A spin glass with unequal bonds on the square lattice, repeating every 25 sites

The infinite square lattice consists of the integer points (x, y), with metric R² = x² + y². Spins σ = ±1 have H = −Σ J σσ′, with bonds on the pairs at R² = 1. The couplings have periods (5,0) and (0,5). Counting x from 0 along each row, the rows y = 0 to 4 of a cell are abcde, fghij, klmno, pqrst, uvwxy. Two letters name a bond, which may cross into the next cell. Unless listed, J = 1.

Sample 1: J = −1 on ab, bv, ey, rw, vw, wx; J = −2 on pu; J = 2 on au, dx, ko, mn, ns, ot, pq, st, ty, uy; J = −3 on fk, uv; J = 3 on ch, cw, de, ej, kl, kp, sx.
Sample 2: J = −1 on au, de, dx, fj, hi, ij, ty, vw; J = −2 on ot, pq, st; J = 2 on ey, fk, kp, lq, uv; J = −3 on fg; J = 3 on bg, ch, di, ej, hm, in, jo.
Sample 3: J = −1 on bc, dx, fg, gl, ko, no; J = −2 on st; J = 2 on bg, ey, ij, pt, uy; J = 3 on ae, cd, ej, kl, qr, qv, sx.
Sample 4: J = −1 on ae, de, ej, hi, hm, jo, lm, mn, no, qr, uv, uy; J = −2 on kl, rs, st; J = 2 on dx, fj, wx; J = −3 on bg, ns, pu, vw; J = 3 on ab, af, bc, ey, gl, ko, lq, mr, ot, rw, sx, ty.

Bound each sample's ground-state energy per cell, E₀, over all configurations of the infinite lattice.

Per cell, E = −S + 2W, where S is the sum of the strengths |J|, and W is that sum over the broken (positive) terms. A loop with a negative product of J is frustrated: it must break a bond. If such loops are weighted so that those through each term add to at most its strength, their total weight is at most W. Those tried here repeat no letter, and loops must close in the infinite lattice.

Sample 1 has S = 79. Its shortest candidates have 4 terms (abgf, abvu, aeyu, cdxw, deyx, fglk, fjok, ptyu), and the best weights give W ≥ 6. Breaking ab, cd, ey, fg, fj, pt in every cell would pay for these, but gives aejokf no break. Allowing up to 6, 8 terms (26, 98 candidates) gives 15/2, 8.
The certificate puts weight 1 on cdxw, deyx, fjok, ptyu, abcwvu, fghmlk, kotyup, afklgbvu. So E₀ ≥ −79 + 2·8 = −63.
Setting σ = +1 only on f, u, w, and reversing all spins with each step of (0,5), breaks ab, af, dx, fg, fj, uy, so W = 8 and E₀ = −63. The shortest loops proved 75% of W.

Sample 2 has S = 74. Its shortest candidates have 4 terms (abgf, abvu, aejf, aeyu, bcwv, cdih, cdxw, fglk, fjok, hinm, ijon, klqp, kotp, pqvu, ptyu, qrwv), and the best weights give W ≥ 17/2. Breaking cw, hi, ij, kl, qv in every cell and ab, af, au, fj, ko, pt, uy in 1/2 of the cells would pay for these, but gives dejoni no break. Allowing up to 6, 8 terms (34, 128 candidates) gives 19/2, 10.
The certificate puts weight 1 on klqp, dejotsni; 1/2 on abgf, abvu, aejf, aeyu, bcwv, cdih, cdxw, fjok, hinm, ijon, kotp, pqvu, ptyu, qrwv, dinojeyx, ijotsrmn. So E₀ ≥ −74 + 2·10 = −54.
Setting σ = +1 only on a, f, k, p, t breaks ab, ae, de, dx, hi, ij, kl, ko, pu, vw, so W = 10 and E₀ = −54. The shortest loops proved 85% of W.

Sample 3 has S = 70. Its shortest candidates have 4 terms (abgf, bchg, bcwv, cdxw, deyx, fjok, ghml, ijon, kotp, styx), and the best weights give W ≥ 6. Breaking ab, cw, gh, jo, ko, xy in every cell would pay for these, but gives afgbvu no break. Allowing up to 6, 8 terms (34, 120 candidates) gives 13/2, 7.
The certificate puts weight 1 on abgf, bchg, cdxw, styx, hijonm, klqpto, fjinstpk. So E₀ ≥ −70 + 2·7 = −56.
Setting σ = +1 only on c, d, e, g, h, i, j, o, t, y, and reversing all spins with each step of (5,0), breaks bg, cw, hm, in, ko, xy, so W = 7 and E₀ = −56. The shortest loops proved 86% of W. A ground state can break terms with spare strength only at zero density, and here these are ae, au, bv, cd, de, di, ej, ey, gl, kl, lm, mr, pu, qr, qv, rs, rw, sx, uv, uy, vw.

Sample 4 has S = 88. Its shortest candidates have 4 terms (abgf, abvu, bchg, bcwv, cdih, deyx, fglk, fjok, hinm, klqp, mnsr, nots, rsxw, styx), and the best weights give W ≥ 10. Breaking bv, ch, fg, fk, kp, mn, no, wx, xy in every cell would pay for these, but gives cdxsrw no break. Allowing up to 6 terms (40 candidates) gives 11.
The certificate puts weight 2 on rsxw; 1 on abgf, bchg, bcwv, fjok, hinm, nots, styx, klqvup, klqpto. So E₀ ≥ −88 + 2·11 = −66.
Setting σ = −1 only on e, g, h, k, l, n, o, p, q, t, v, y breaks bv, ch, fg, fk, in, kl, no, rs, xy, so W = 11 and E₀ = −66. The shortest loops proved 91% of W.

All this took 2 s.